The best order of 5 unequal inverse-square repellers on a ring

5 classical particles move on a circle of radius 1: 2 of kind A (charge q = 1), 1 of kind B (charge q = 3), 1 of kind C (charge q = 4) and 1 of kind D (charge q = 9). A pair at chord distance r adds qq′/r². Find the order in the ground state, and enclose its energy E₀.

Bounds, including the cost of other orders, are rounded outwards (lower ones down, upper ones up), and the closest rival's energy down and its slack up. Percentages come from the printed bounds.

Clusters first. Each pair is best off diametrically opposite, which gives AA 1 × 0.25, AB 2 × 0.75, AC 2 × 1, AD 2 × 2.25, BC 1 × 3, BD 1 × 6.75, CD 1 × 9. So E₀ ≥ 27. The sum of a triple's three such pair energies has the minimum (certified as below) AAB 2.250 (×1), AAC 2.843 (×1), AAD 5.693 (×1), ABC 5.977 (×2), ABD 11.722 (×2), ACD 14.605 (×2), BCD 24.235 (×1). Each pair lies in 3 triples, and dividing the total by 3 gives E₀ ≥ 33.20. The 5 clusters of 4, divided by 3, give 39.14.

In a fixed cyclic order a pair's angle θ stays between 0 and 2π, and with r = 2 sin(θ/2) its energy has a second derivative of at least (1/8)qq′. Under shifts δ with Σqδ = 0, the pairs' Taylor terms ½ × (1/8)qq′(δ − δ′)² add up to (9/8)Σqδ², as Σq = 18. So trial angles with net torques G (per radian) bound their whole order by E ≥ E_trial − Σ (2/9)G²/q. Take ABCAD at 0, 57, 136, 199, 280 degrees. For each later particle, a row gives the distance, the pair energy and the torque on that particle, each calculated from the angles.
A₁ | 0.954, 3.2941, 6.067 | 1.854, 1.1632, 0.47 | 1.973, 0.257, −0.043 | 1.286, 5.4456, −6.49
B₂ | 1.272, 7.4148, 8.995 | 1.891, 0.8389, 0.289 | 1.861, 7.7974, −3.071
C₃ | 1.045, 3.6629, 5.977 | 1.902, 9.9502, 3.233
A₄ | 1.299, 5.3345, 6.246
particle | G | slack
A₁ | −0.004 | 3.6×10⁻⁶
B₂ | −0.146 | 0.0016
C₃ | 0.255 | 0.0036
A₄ | −0.023 | 0.00012
D₅ | −0.082 | 0.00017
The rows' pair energies sum to 10.1599 + 16.0511 + 13.6131 + 5.3345. The minimum for ABCAD is therefore in [45.1531, 45.1587].

trial for ABCAD | lower | upper | gap/E₀
equal spacing | 29 | 47 | 40%
equilibrium rounded to 5° | 44.81 | 45.20 | 0.86%
equilibrium rounded to 1° | 45.1531 | 45.1587 | 0.012%
equilibrium rounded to 0.1° | 45.157745 | 45.157805 | 0.00013%
Measured from the final upper bound, the cluster bounds leave 40%, 26% and 13%.

The closest rival, ABDAC, taken at 0, 55, 157, 237, 300, has the torques −0.13, 0.407, −0.311, 0.324, −0.289, so it can't go below its energy less its slack, 45.444 − 0.047 = 45.397. Certifying all 6 orders (up to rotation and reflection) at their equilibria, in interval arithmetic, took under 0.01 s.
rank | order | spacings, each to the nearest degree | E, at least
1 | ABCAD | 57, 79, 63, 81, 80 | 45.157799
2 | ABDAC | 55, 101, 81, 62, 60 | 45.440
3 | AACBD | 41, 59, 80, 102, 78 | 45.621
4 | ABACD | 56, 55, 60, 109, 79 | 45.658
5 | AABCD | 40, 54, 79, 109, 77 | 45.889
6 | AABDC | 39, 54, 100, 109, 59 | 46.27
The first equilibrium's energy is at most 45.157800. So 45.157799 ≤ E₀ ≤ 45.157800, and the ground state is ABCAD. Any inequivalent order costs at least 0.28 more, about 0.62% of E₀.